Choosing moments to bound the energy of a C₁₂H₁₀ hydrocarbon with one square and one hexagon in the Hubbard model

The molecule is C₁₂H₁₀, with the SMILES C=CC1=Cc2c(C=C)cccc21. Its 12 carbons, numbered in that order, have one π orbital each, and the 13 bonds are 1–2–…–8, 9–10–11–12, 3–12, 5–12 and 6–9. The Hamiltonian is H = −t Σ hᵢⱼ + U Σ nᵢ↑nᵢ↓, where hᵢⱼ = Σσ (c†ᵢσ cⱼσ + h.c.) hops along a bond. Here t = 1 and U = 3, so energies are in units of t.

E₀ is the lowest energy of this finite lattice model with 12 π electrons. Which of 11 families of constraints raise a lower bound on it most cheaply?

Bounds are rounded outwards (lower ones down, upper ones up), and in the table of candidates, shares between 1.5% and 2% are rounded down. Unless stated otherwise, gaps and percentages come from the printed numbers.

The Hückel levels are ±2.476, ±1.777, ±1.381, ±1.107, ±0.733 and ±0.203, so 12 free electrons close a shell below a gap of 0.406, at a total of −15.35. With the interaction, the best determinant found, which breaks spin symmetry with |n↑ − n↓| up to 0.78, gives E₀ ≤ −7.3803, and a Lanczos vector of spin 0 over 853,776 determinants gives E₀ ≤ −8.5674. Their difference, 1.1871, serves as the correlation energy.

A ground state makes the matrix ⟨A†B⟩ positive semidefinite for A, B in any list of operators, and has ⟨A†(Σnᵢ − 12)⟩ = 0, so the least ⟨H⟩ under these conditions is a lower bound. The first list has 1, cᵢσ, nᵢ, nᵢ↑nᵢ↓, cᵢ↑cᵢ↓, the spins Sᵢ and their adjoints. Averaging over spin rotations and particle–hole conjugation leaves 312 unknown moments, and the bound is −15.3539, which up to rounding is no better than dropping the interaction. No state has the optimal moments found. They make atom 7 empty, single and double with probabilities p₀ = 0.000, p₁ = 1.000 and p₂ = 0.000, for which Cauchy–Schwarz limits √(⟨h₆₇⟩² + ⟨h₇₈⟩²) to √(8p₁)(√p₀ + √p₂) = 0.00, yet they have √(0.856² + 1.791²) = 1.99.

At atom 3 the equations of motion are
  [c₃↑, H] = −c₂↑ − c₄↑ − c₁₂↑ + 3n₃↓c₃↑,
  [n₃↓c₃↑, H] = 3n₃↓c₃↑ − (n₃↓c₂↑ − S⁻₃c₂↓ + c†₂↓c₃↑c₃↓) − (n₃↓c₄↑ − S⁻₃c₄↓ + c†₄↓c₃↑c₃↓) − (n₃↓c₁₂↑ − S⁻₃c₁₂↓ + c†₁₂↓c₃↑c₃↓).
They suggest some of these 11 candidates, each taken together with adjoints, spin-rotated images and i ↔ j:
- Hubbard operators: nᵢ↓cᵢ↑ on the 12 atoms
- spin-flip hops: c†ᵢ↑cⱼ↓ on the 13 bonds
- singlet pairs: cᵢ↑cⱼ↓ − cᵢ↓cⱼ↑ on the 13 bonds
- spin-dressed electrons: Sᶻᵢcⱼ↑ + S⁻ᵢcⱼ↓ on the 13 bonds
- charge-dressed electrons: nᵢcⱼ↑ on the 13 bonds
- spin-3/2 operators: S⁺ᵢcⱼ↓ on the 13 bonds
- distant spin dressings: Sᶻᵢcₖ↑ + S⁻ᵢcₖ↓ on the 16 pairs i, k two bonds apart
- distant hops: c†ᵢσ cₖσ′ on the 16 pairs i, k two bonds apart
- two-site density matrices: ρ ⪰ 0 on the 13 bonds
- three-site density matrices: ρ ⪰ 0 on the 18 connected triples
- stationarity conditions: ⟨[H, A†B]⟩ = 0, true of any eigenstate, for A and B of the form cᵢ↑ or nᵢ↓cᵢ↑

Each round tries every candidate left. The table gives the share of the remaining gap that it closes, and in brackets the moments that it adds. Of those that close at least 2% and a third of the round's largest share, the best per added moment is kept. A row ends when its family is kept. We stop after six rounds. Figures for sets whose bounds aren't printed use unrounded values.

candidate | round 1 | round 2 | round 3 | round 4 | round 5 | round 6
Hubbard operators | 86% (96) | 78% (83)
spin-flip hops | 4% (156) | 19% (156) | 0.2% (156) | 10% (156) | 0% (156) | 1.9% (156)
singlet pairs | 47% (78) | 25% (78) | 0% (78) | 0% (78) | 0% (78) | 0% (78)
spin-dressed electrons | 0% (281) | 37% (268) | 56% (398)
charge-dressed electrons | 59% (281) | 36% (268) | 15% (398) | 6% (638) | 5% (638) | 7% (900)
spin-3/2 operators | 0% (187) | 10% (174) | 0% (174) | 20% (120)
distant spin dressings | 0% (383) | 14% (383) | 35% (543) | 38% (887) | 23% (833)
distant hops | 0% (755) | 10% (755) | 0% (723) | 11% (664) | 0.1% (664) | 0.1% (601)
two-site density matrices | 37% (13)
three-site density matrices | 70% (657) | 53% (644) | 20% (612) | 25% (522) | 6% (522) | 3% (486)
stationarity conditions | 0% (132) | 0% (132) | 0.3% (94) | 1% (94) | 1.7% (94) | 1% (94)

round | added | moments | largest block | seconds for the kept set | E₀ ≥ | gap/correlation energy
1 | two-site density matrices | 325 | 13 | 0.4 | −12.8713 | 363%
2 | Hubbard operators | 408 | 24 | 0.3 | −9.5006 | 79%
3 | spin-dressed electrons | 806 | 50 | 1.1 | −8.9823 | 35%
4 | spin-3/2 operators | 926 | 50 | 1.2 | −8.8991 | 28%
5 | distant spin dressings | 1759 | 82 | 5.2 | −8.8237 | 22%
6 | charge-dressed electrons | 2659 | 108 | 12 | −8.8059 | 20%

The spin-dressed electrons work together with the two-site density matrices: they raise the bound by under 0.001 in round 1, but by 1.599 in round 2. Once the Hubbard operators are in, the gain from three-site density matrices falls from 2.268 to 0.190. Leaving one family out of the final set multiplies its gap by 1.01 (two-site density matrices), 5.2 (Hubbard operators), 2.0 (spin-dressed electrons), 1.00 (spin-3/2 operators), 1.33 (distant spin dressings) and 1.07 (charge-dressed electrons).

Here are some uncertified moments of the optima found, beside the trial state's. Spin correlations are left out where the energy needn't fix them yet.

moment | round 1 | round 2 | round 6 | trial state
⟨n₁↑n₁↓⟩ | 0.059 | 0.078 | 0.094 | 0.098
⟨n₂↑n₂↓⟩ | 0.059 | 0.123 | 0.128 | 0.131
⟨n₃↑n₃↓⟩ | 0.059 | 0.112 | 0.132 | 0.135
⟨n₄↑n₄↓⟩ | 0.039 | 0.083 | 0.105 | 0.109
⟨n₅↑n₅↓⟩ | 0.033 | 0.117 | 0.139 | 0.148
⟨h₁₂⟩ | 1.295 | 1.356 | 1.368 | 1.416
⟨h₂₃⟩ | 1.295 | 0.987 | 0.908 | 0.843
⟨h₃₄⟩ | 1.055 | 0.949 | 1.076 | 1.147
⟨h₃,₁₂⟩ | 0.724 | 0.715 | 0.608 | 0.538
⟨h₄₅⟩ | 0.993 | 0.899 | 0.755 | 0.645
⟨S₁·S₂⟩ | – | – | −0.449 | −0.472
⟨S₂·S₃⟩ | – | – | −0.201 | −0.171
⟨S₃·S₄⟩ | – | – | −0.360 | −0.379
⟨S₃·S₁₂⟩ | – | – | −0.141 | −0.113

The mean occupations per one-electron orbital, each rounded on its own, are:

level | round 1 | round 2 | round 6 | trial state
−2.476 | 1.994 | 1.957 | 1.922 | 1.922
−1.777 | 1.987 | 1.921 | 1.898 | 1.888
−1.381 | 1.974 | 1.879 | 1.870 | 1.865
−1.107 | 1.929 | 1.828 | 1.830 | 1.819
−0.733 | 1.957 | 1.699 | 1.776 | 1.781
−0.203 | 1.767 | 1.261 | 1.452 | 1.524
0.203 | 0.233 | 0.739 | 0.548 | 0.476
0.733 | 0.043 | 0.301 | 0.223 | 0.219
1.107 | 0.071 | 0.172 | 0.170 | 0.181
1.381 | 0.026 | 0.121 | 0.130 | 0.135
1.777 | 0.013 | 0.079 | 0.102 | 0.112
2.476 | 0.006 | 0.043 | 0.078 | 0.078

With the multipliers checked in interval arithmetic, the families kept give −8.8059 ≤ E₀ ≤ −8.5674. For other values of U, here is the bracket with the first list and Hubbard operators, and the share of it that one more family closes.

U | 1 | 2 | 4 | 8 | 16
E₀ ≤ | −12.605 | −10.353 | −7.185 | −4.161 | −2.186
E₀ ≥ | −12.836 | −10.965 | −8.333 | −5.431 | −3.071
spin-flip hops | 0% | 0% | 0% | 0% | 0%
singlet pairs | 0% | 0% | 0% | 0% | 0%
spin-dressed electrons | 53% | 56% | 55% | 55% | 58%
charge-dressed electrons | 16% | 15% | 16% | 18% | 16%
spin-3/2 operators | 0% | 0% | 0% | 0% | 0%
distant spin dressings | 47% | 40% | 32% | 23% | 13%
distant hops | 0% | 0% | 0% | 0% | 0%
two-site density matrices | 0% | 0% | 0% | 0% | 0%
three-site density matrices | 11% | 16% | 24% | 33% | 40%
stationarity conditions | 0% | 0% | 0% | 0% | 0%